A particle in a convex heptagon

The vertices are A(3, 0), B(6, 0), C(7, 1), D(6, 7), E(3, 7), F(0, 3) and G(0, 1). Bound the lowest eigenvalue λ of the continuum −∇² with hard walls.

Bounds are rounded outwards (lower ones down, upper ones up), and mean energies are rounded up. Gaps and errors come from the printed bounds.

Each side has a linear function d that vanishes on it, and a point's distance from it is d/|∇d|.

side | function | length | value at (4, 3) | length/distance
AB | d₁ = y | 3 | 3 | 1
BC | d₂ = y + 6 − x | √2 | 5 | 2/5
CD | d₃ = 43 − 6x − y | √37 | 16 | 37/16
DE | d₄ = 7 − y | 3 | 4 | 3/4
EF | d₅ = 4x + 9 − 3y | 5 | 16 | 25/16
FG | d₆ = x | 2 | 4 | 1/2
GA | d₇ = x + 3y − 3 | √10 | 10 | 1

The area is S = 38, the perimeter P = 23.659, and the last column adds up to Q = 7.5250. As 11d₁ + 2d₃ + 3d₅ = 113, the inradius is R ≤ 113/(11 + 2√37 + 15) ≤ 2.961. With j = 2.4048255… the first zero of J₀, the classical inequalities for convex regions give:

name | inequality | bound
Hersch | λ ≥ (π/2R)² | 0.2814
Makai | λ ≥ (πP/4S)² | 0.2391
Faber–Krahn | λ ≥ πj²/S | 0.4781
Pólya–Szegő | λ ≤ j²Q/2S | 0.5727
Pólya | λ ≤ (πP/2S)² | 0.9565

Next, |∇ψ|² = (7/9)(∂yψ)² + (1/27)(3∂xψ − 2∂yψ)² + (2/27)(3∂xψ + ∂yψ)². The longest chords in these directions are 7×(0, 1) (between E and A), (17/9)×(3, −2) (between C and (4/3, 43/9)) and (42/19)×(3, 1) (between G and (126/19, 61/19)). On a chord t×v, the squared derivative along v costs at least π²/t², so λ ≥ π²(1/63 + 3/289 + 361/23814) ≥ 0.4087.

Barta's bound is the infimum of −∇²φ/φ for a positive φ. With φ = d₁^0.7 d₂^0.2 d₃^0.9 d₄^0.7 d₅^0.5 d₆^0.6 d₇^0.3 that ratio is

0.21/d₁² + 0.32/d₂² + 3.33/d₃² + 0.21/d₄² + 6.25/d₅² + 0.24/d₆² + 2.1/d₇² − 0.28/(d₁d₂) + 1.26/(d₁d₃) + 0.98/(d₁d₄) + 2.1/(d₁d₅) − 1.26/(d₁d₇) − 1.8/(d₂d₃) + 0.28/(d₂d₄) + 1.4/(d₂d₅) + 0.24/(d₂d₆) − 0.24/(d₂d₇) − 1.26/(d₃d₄) + 18.9/(d₃d₅) + 6.48/(d₃d₆) + 4.86/(d₃d₇) − 2.1/(d₄d₅) + 1.26/(d₄d₇) − 2.4/(d₅d₆) + 1.5/(d₅d₇) − 0.36/(d₆d₇).

Exact Bernstein coefficients on 12 triangles show it to be at least 0.369. At (3.5, 3.2), where d = (3.2, 5.7, 18.8, 3.8, 13.4, 3.5, 10.1), it is 0.3706. This bound is below Faber–Krahn's.

Crouzeix–Raviart elements prove λ₂ ≥ 1.18, so Temple's bound is mean − variance/(1.18 − mean). The trial states are d₁d₂d₃d₄d₅d₆d₇ times a polynomial. The mean energy and variance below belong to the polynomial that is best for Temple, and Rayleigh's upper bound has its own.

degree | terms | mean | variance | Temple | Rayleigh | gap/Rayleigh | time
0 | 1 | 0.6179 | 0.1274 | 0.3912 | 0.6179 | 37% | 5 ms
1 | 3 | 0.61171 | 0.109743 | 0.4185 | 0.5633 | 26% | 7 ms
2 | 6 | 0.6400 | 0.1061 | 0.4435 | 0.5404 | 18% | 8 ms
4 | 15 | 0.6539 | 0.0956 | 0.4721 | 0.5276 | 11% | 10 ms
6 | 28 | 0.6581 | 0.0913 | 0.4831 | 0.5234 | 7.7% | 20 ms
8 | 45 | 0.6594 | 0.0874 | 0.4915 | 0.5220 | 5.8% | 40 ms

Lehmann–Goerisch with 896 quintic finite-element functions gives 0.5208127 ≤ λ ≤ 0.5208132. Measured from the latter, Temple's error at degree 8 is about 25 times Rayleigh's. At A, with 161.6°, ψ grows as r^1.11, but these polynomials as r².